Exactly solvable pieces for the SU(3) Heisenberg model on a 1/4-depleted triangular lattice, J = (1/2, 1/2, 1, 1/4)

SU(3) spins, each with three colours, sit on an infinite triangular lattice with 1/4 of its sites removed. Its 2D cell has nine sites (A1 to A6, B1 to B3), and B2(−1,0) is B2 shifted by (−1,0) cells. Each cell's 21 bonds form four symmetry classes:
class 1, J₁ = 1/2: A1–A5, A2–A6, A3–A4 (making dimers)
class 2, J₂ = 1/2: A1–B1, A2–B2, A3–B3, A4–B2(−1,0), A5–B3(1,−1), A6–B1(0,1) (making three-site paths)
class 3, J₃ = 1: A1–B2, A2–B3, A3–B1, A4–B1, A5–B2, A6–B3 (making three-site paths)
class 4, J₄ = 1/4: A1–A2, A1–A3, A2–A3, A4–A5(−1,0), A4–A6(0,−1), A5–A6(1,−1) (making triangles)
H = Σ J Pᵢⱼ counts each bond once, and Pᵢⱼ swaps two sites' colours. Bound the ground-state energy per site, e.

Decimal bounds are rounded outwards (lower ones down, upper ones up). Gaps and percentages come from the printed numbers.

Let pₖ be the mean of ⟨P⟩ over class k. The classes have 1/3, 2/3, 2/3 and 2/3 bonds per site, so e = (1/6)p₁ + (1/3)p₂ + (2/3)p₃ + (1/6)p₄. An operator inequality on a small piece, averaged over its symmetry copies, constrains p₁, p₂, p₃ and p₄ in any state. Minimizing e under such constraints gives a lower bound. A piece's sites are numbered as listed. The sum C of all swaps within a set equals Σ (column − row) over the boxes of its Young diagram, which has at most three rows, and subsets' diagrams combine by the Littlewood–Richardson rule. Diagrams are given by row lengths, in the order of the C terms.

Single bonds allow −1 ≤ p₁, p₂, p₃, p₄ ≤ 1, so e ≥ −4/3, with the optimum p = (−1, −1, −1, −1).

Stars.
(a) On the three-arm star {A1, A2, A5, B2}, P₁₂+P₁₃+P₁₄ = C(1…4) − C(2…4) has minimum −2, at [2,1,1] [2,1] (C = −2, 0), and next −1, at [3,1] [3] (C = 2, 3). Its bonds 1–3 (class 1), 1–4 (class 3) and 1–2 (class 4) give p₁ + p₃ + p₄ ≥ −2, which the last optimum's −3 violates.
(b) The three-arm star {B1, A1, A3, A4} has the levels of (a). Its bonds 1–2 (class 2) and 1–3, 1–4 (class 3) give p₂ + 2p₃ ≥ −2, which the last optimum's −3 violates.
(c) On the four-arm star {B1, A1, A3, A4, A6(0,−1)}, P₁₂+P₁₃+P₁₄+P₁₅ = C(1…5) − C(2…5) has minimum −2, at [2,2,1] [2,2] (C = −2, 0) and [3,1,1] [3,1] (C = 0, 2), and next −1, at [4,1] [4] (C = 5, 6). Its bonds 1–2, 1–5 (class 2) and 1–3, 1–4 (class 3) give 2p₂ + 2p₃ ≥ −2, which the last optimum's −4 violates.
By (a), (b) and (c), e = (1/6)(p₁ + p₃ + p₄) + (1/6)(p₂ + 2p₃) + (1/12)(2p₂ + 2p₃) ≥ −1/3 − 1/3 − 1/6 = −5/6, now at p = (−1, 0, −1, 0).

Simplices gain nothing, as p = (−1, 0, −1, 0) still satisfies all 3 inequalities kept for these pieces, which aren't listed here.

Complete multipartite pieces.
(d) On the square {A1, A4, A3, B1} (opposite corners first), P₁₃+P₁₄+P₂₃+P₂₄ = C(1…4) − C(3,4) − C(1,2) has minimum −2, at [2,1,1] [2] [1,1] (C = −2, 1, −1) and [2,2] [2] [2] (C = 0, 1, 1), up to swapping like groups of sites, and next 0, for example at [2,1,1] [1,1] [1,1] (C = −2, −1, −1). Its bonds 2–3 (class 1), 1–4 (class 2), 2–4 (class 3) and 1–3 (class 4) give p₁ + p₂ + p₃ + p₄ ≥ −2, which the last optimum's −2 just meets.
They gain nothing, as p = (−1, 0, −1, 0) still satisfies both inequalities kept for these pieces. The other is p₂ + p₃ + 2p₄ ≥ −2, from equal weights on the square {A1, A2, A3, B2} (opposite corners first).

Pieces with weighted inner bonds gain nothing, as p = (−1, 0, −1, 0) still satisfies all 66 inequalities kept for these pieces, which aren't listed here.

Trial states give upper bounds.
A group of n sites, antisymmetrized in n colours, has P = −1 inside. Between groups of n and m sites with s colours in common, ⟨P⟩ = s/(nm).
Colour {A1, A5, B2} with 1,2,3, {A2, A6, B3} with 1,2,3 and {A3, A4, B1} with 1,2,3, and repeat in every cell. Then p₁ = −1, p₂ = 1/3, p₃ = −1 and p₄ = 1/3, so e ≤ −2/3 < −0.6666.
Random colours have e = 4/9, and the trial state gains 10/9 on that.

Each row keeps the pieces above it, except in the last column. Gaps run from the exact fractions above to the −2/3 of the trial state, relative to that gain.
pieces added | inequalities kept for these pieces (the strongest for each left side) | e ≥ | gap | e ≥ from these and single bonds
single bonds | 8 | −1.3334 | 60% | −1.3334
stars | 23 | −0.8334 | 15% | −0.8334
simplices | 3 | −0.8334 | 15% | −1.3334
complete multipartite pieces | 2 | −0.8334 | 15% | −1.0000
pieces with weighted inner bonds | 66 | −0.8334 | 15% | −0.8334
The last column also rests on:
  p₁ + 3p₂ + 4p₃ + p₄ ≥ −5, from weights 3 (2–3, 2–4) and 1 (1–2, 1–3, 1–4) on the braced square {A1, B2, A2, A5}
  3p₁ + p₂ + 2p₃ + 3p₄ ≥ −5, from weights 3 (2–3, 2–4) and 1 (1–2, 1–3, 1–4) on the braced square {B1, A3, A1, A4}
  for complete multipartite pieces, e = (1/6)p₂ + (1/2)p₃ + (1/6)(p₁ + p₂ + p₃ + p₄) ≥ −1/6 − 1/2 − 1/3 = −1
  for pieces with weighted inner bonds, e = (5/24)p₃ + (5/48)(p₁ + 3p₂ + 4p₃ + p₄) + (1/48)(3p₁ + p₂ + 2p₃ + 3p₄) ≥ −5/24 − 25/48 − 5/48 = −5/6
Of the inequalities kept in all rows together, 87 aren't printed above, as no bound in the table needs them.

So −0.8334 ≤ e ≤ −0.6666. The trial state leaves slack 1/3 in (a), 1/3 in (b) and 2/3 in (c). Multiplied by 1/6, 1/6 and 1/12, that is 33%, 33% and 33% of the gap of 1/6 (99% in all, owing to rounding). With e ≤ −2/3, single bonds and the lettered inequalities force −0.500 ≤ p₂ ≤ 0.500; p₃ ≤ −0.500. Separable pairs have p₃ ≥ 0, so there are entangled bonds in class 3.

With unweighted pieces alone, the bound depends on the number of colours as follows:
colours | inequalities that decide | e ≥
2 | 2p₂ + 2p₃ ≥ −1 (four-arm star); p₁ + 2p₃ ≥ 0 (triangle); p₂ + p₃ + p₄ ≥ 0 (triangle) | −1/12
3 | p₁ + p₃ + p₄ ≥ −2 (three-arm star); p₂ + 2p₃ ≥ −2 (three-arm star); 2p₂ + 2p₃ ≥ −2 (four-arm star) | −5/6
4 | p₁ ≥ −1 (bond); p₃ ≥ −1 (bond); 2p₂ + 2p₃ ≥ −3 (four-arm star); p₁ + p₂ + p₃ + 2p₄ ≥ −3 (five-arm star) | −25/24
5 | p₁ ≥ −1 (bond); p₂ ≥ −1 (bond); p₃ ≥ −1 (bond); p₁ + p₂ + p₃ + 2p₄ ≥ −4 (five-arm star) | −5/4
6 or 8 | p₁ ≥ −1 (bond); p₂ ≥ −1 (bond); p₃ ≥ −1 (bond); p₄ ≥ −1 (bond) | −4/3